The critical coupling of an exponential well

(a) A particle in three dimensions has H = p² − λv, with ħ = 1, v = q(1 + q³/2)/(1 − q) and q = e^(−r). Enclose the coupling λ₁ above which it has a negative level.
(b) As in (a), with v = q(1 + q³)/(1 − q).
(c) As in (a), with v = q(1 + 3q³)/(1 − q).

Bounds are rounded outwards (lower ones down, upper ones up), and β is rounded up. Gaps and percentages come from the rounded numbers as printed.

(a) The lowest state is an s wave. Let f = rψ, which vanishes at r = 0 and is bounded at zero energy. Let G invert f ↦ −f″; here Gqⁿ = (1 − qⁿ)/n². Then 1/λ₁ is the top eigenvalue of the positive Birman–Schwinger operator K = Gv. The trace of K is ∫rv dr = π²/4 − 49/72, so λ₁ ≥ 1/(π²/4 − 49/72) > 0.55964.

For f > 0 and g = Kf, −g″ = vf, so Barta's inequality and the Rayleigh quotient of g give inf f/g ≤ λ₁ ≤ ∫vfg/∫vg². Integrals use ∫qⁿ dr = 1/n.

With f = 1 − q, vf = q + q⁴/2 and g = (1/32)h, where h = 33 − 32q − q⁴.
  (33 + q + q² + q³)(f/g − 8/9) = 8/3 − 8q/9 − 8q²/9 − 8q³/9 = (1 − q)(8/3 + 16q/9 + 8q²/9) ≥ 0
  ∫vfh = 33 − 16 + 33/8 − 17/5 − 1/16 = 1413/80
  ∫vh² = 1089 − 1023/2 + 1/3 + 1091/8 − 1153/10 − 1/12 − 1/14 − 67/16 − 1/18 − 1/20 − 1/22 = 32954371/55440
So λ₁ ≥ 8/9 > 0.88888 and λ₁ ≤ 32·(1413/80)/(32954371/55440) < 0.95086.

By the trace, K's other eigenvalues are at most π²/4 − 49/72 − 32954371/31334688 ≤ 0.74 = β. This f has ∫vf² = 1 − 1/2 + 1/8 − 1/10 = 21/40, and Temple's inequality for K gives λ₁ ≥ (∫vfg − β∫vf²)/(∫vg² − β∫vfg) = (1413/2560 − 0.74·(21/40))/(32954371/56770560 − 0.74·(1413/2560)) > 0.95009.

So 0.95009 ≤ λ₁ ≤ 0.95086, a gap of 0.081% of λ₁ itself. Numerically (uncertified) λ₁ ≈ 0.950736. On the same scale the lower bounds 0.55964, 0.88888 and 0.95009 miss it by 41%, 6.5% and 0.068%, and the upper by 0.013%.

(b) The trace of K is ∫rv dr = π²/3 − 49/36, so λ₁ ≥ 1/(π²/3 − 49/36) > 0.5184.

With f = 1 − q, vf = q + q⁴ and g = (1/16)h, where h = 17 − 16q − q⁴.
  (17 + q + q² + q³)(f/g − 4/5) = 12/5 − 4q/5 − 4q²/5 − 4q³/5 = (1 − q)(12/5 + 8q/5 + 4q²/5) ≥ 0
  ∫vfh = 17 − 8 + 17/4 − 17/5 − 1/8 = 389/40
  ∫vh² = 289 − 255/2 + 1/3 + 145/2 − 288/5 − 17/4 − 1/9 − 1/10 − 1/11 = 340919/1980
So λ₁ ≥ 4/5 = 0.8 and λ₁ ≤ 16·(389/40)/(340919/1980) < 0.9037.

By the trace, K's other eigenvalues are at most π²/3 − 49/36 − 340919/308088 ≤ 0.83 = β. This f has ∫vf² = 1 − 1/2 + 1/4 − 1/5 = 11/20, and Temple's inequality for K gives λ₁ ≥ (∫vfg − β∫vf²)/(∫vg² − β∫vfg) = (389/640 − 0.83·(11/20))/(340919/506880 − 0.83·(389/640)) > 0.9001.

So 0.9001 ≤ λ₁ ≤ 0.9037, a gap of 0.40% of λ₁ itself. Numerically (uncertified) λ₁ ≈ 0.90323. On the same scale the lower bounds 0.5184, 0.8000 and 0.9001 miss it by 43%, 11% and 0.35%, and the upper by 0.052%.

(c) The trace of K is ∫rv dr = 2π²/3 − 49/12, so λ₁ ≥ 1/(2π²/3 − 49/12) > 0.400.

With f = 1 − q, vf = q + 3q⁴ and g = (1/16)h, where h = 19 − 16q − 3q⁴.
  (19 + 3q + 3q² + 3q³)(f/g − 4/7) = 36/7 − 12q/7 − 12q²/7 − 12q³/7 = (1 − q)(36/7 + 24q/7 + 12q²/7) ≥ 0
  ∫vfh = 19 − 8 + 57/4 − 51/5 − 9/8 = 557/40
  ∫vh² = 361 − 247/2 + 3 + 273 − 846/5 + 3 + 18/7 − 81/2 − 3 − 27/10 − 27/11 = 231937/770
So λ₁ ≥ 4/7 > 0.571 and λ₁ ≤ 16·(557/40)/(231937/770) < 0.740.

By the trace, K's other eigenvalues are at most 2π²/3 − 49/12 − 231937/171556 ≤ 1.2 = β. This f has ∫vf² = 1 − 1/2 + 3/4 − 3/5 = 13/20, and Temple's inequality for K gives λ₁ ≥ (∫vfg − β∫vf²)/(∫vg² − β∫vfg) = (557/640 − 1.2·(13/20))/(231937/197120 − 1.2·(557/640)) > 0.682.

So 0.682 ≤ λ₁ ≤ 0.740, a gap of 7.9% of λ₁ itself. Numerically (uncertified) λ₁ ≈ 0.7363. On the same scale the lower bounds 0.400, 0.571 and 0.682 miss it by 46%, 22% and 7.4%, and the upper by 0.50%.